Frenkel–Kontorova chain in the potential 1.5(1 − cos x) + 0.1(1 − cos 2x)

An infinite classical chain has atoms at real positions xᵢ, measured as phases of the substrate (radians in H), and H = Σ [W(xᵢ₊₁ − xᵢ) + V(xᵢ)], with W(d) = (d − a)²/2 and V(x) = 1.5(1 − cos x) + 0.1(1 − cos 2x). Bound the least energy per site, E₀, over all configurations and mean spacings, for a = 50°, 60°, 85°, 105°, 135° and 160°.

Bounds are rounded outwards (lower ones down, upper ones up). Gaps come from the printed bounds.

Give the link from x to y the energy W(y − x) + (V(x) + V(y))/2 + u(y) − u(x). For any bounded u the last two terms telescope, so the cheapest link bounds E₀ from below. The symmetry (x, y) → (−y, −x) allows an odd u, so take u = Σ bₘ sin mx, with m = 1 to n. A linear program chooses the bₘ, and interval arithmetic on a refined grid, with a bound on the curvature between its points, proves each minimum. By periodicity only |y − x − a| ≤ π matters.

For a = 50°, the trial state, from a search of periodic ones, has every x = 0°. It gives E₀ ≤ 0.38078, while states with mean steps of 51.4° and 60° lie 169% and 197% higher (such comparisons use unrounded energies, and omit rivals with periods over 7 sites, which can lie closer or slightly lower). With u = 0 a cheapest link runs from about −17° to 17°, and changes sin x by 0.58, which a chain cannot do on average. Percentages are relative to the upper bound.

n | bₘ | lower bound | gap
0 | – | 0.121 | 68%
1 | 0.88 | 0.38075 | 0.0079%

For a = 60°, the trial state has every x = 0°. It gives E₀ ≤ 0.54832, while states with mean steps of 51.4° and 60° lie 88% and 104% higher. With u = 0 a cheapest link runs from about −21° to 21°, and changes sin x by 0.72.

n | bₘ | lower bound | gap
0 | – | 0.174 | 68%
1 | 1.05 | 0.54830 | 0.0036%

For a = 85°, the trial state has every x = 0°. It gives E₀ ≤ 1.10044, while states with mean steps of 51.4° and 60° lie 8.5% and 10% higher. With u = 0 a cheapest link runs from about −29° to 29°, and changes sin x by 0.97.

n | bₘ | lower bound | gap
0 | – | 0.345 | 69%
1 | 0.89 | 0.977 | 11%
2 | 0.949, 0.229 | 1.09842 | 0.18%

For a = 105°, the trial state takes x = 0°, 51°, 180°, 309° and repeats 360° further on, a mean step of 90°. It gives E₀ ≤ 1.35434, while states with mean steps of 102.9° and 72° lie 1.1% and 2.2% higher. With u = 0 a cheapest link runs from about −37° to 37°, and changes sin x by 1.2.

n | bₘ | lower bound | gap
0 | – | 0.520 | 62%
1 | 0.63 | 1.164 | 14%
2 | 0.595, 0.126 | 1.3247 | 2.2%
3 | 0.5847, 0.1133, 0.0264 | 1.34734 | 0.52%
5 | not listed | 1.35410 | 0.018%

For a = 135°, the trial state has 11 relaxed values of x (not listed) and repeats 1440° further on, a mean step of 130.9°. It gives E₀ ≤ 1.42867, while states with mean steps of 120° and 144° lie 0.87% and 1.5% higher. With u = 0 a cheapest link runs from about −49° to 49°, and changes sin x by 1.5.

n | bₘ | lower bound | gap
0 | – | 0.838 | 41%
1 | 0.34 | 1.325 | 7.3%
2 | 0.2943, 0.0755 | 1.4135 | 1.1%
3 | 0.3060, 0.0656, 0.0162 | 1.42409 | 0.32%
5 | not listed | 1.42701 | 0.12%

For a = 160°, the trial state takes x = 73.6°, 286.4°, 410.5°, 612.3°, 738.8°, 900°, 1061.2°, 1187.7°, 1389.5° and repeats 1440° further on, a mean step of 160°. It gives E₀ ≤ 1.44661, while states with mean steps of 154.3° and 180° lie 0.26% and 1.3% higher. With u = 0 a cheapest link runs from about −59° to 59°, and changes sin x by 1.7.

n | bₘ | lower bound | gap
0 | – | 1.143 | 21%
1 | 0.145 | 1.3892 | 4.0%
2 | 0.104, 0.057 | 1.4209 | 1.8%
3 | 0.1123, 0.0633, 0.0293 | 1.43937 | 0.50%
5 | not listed | 1.44503 | 0.11%

The lower bounds took 4 s.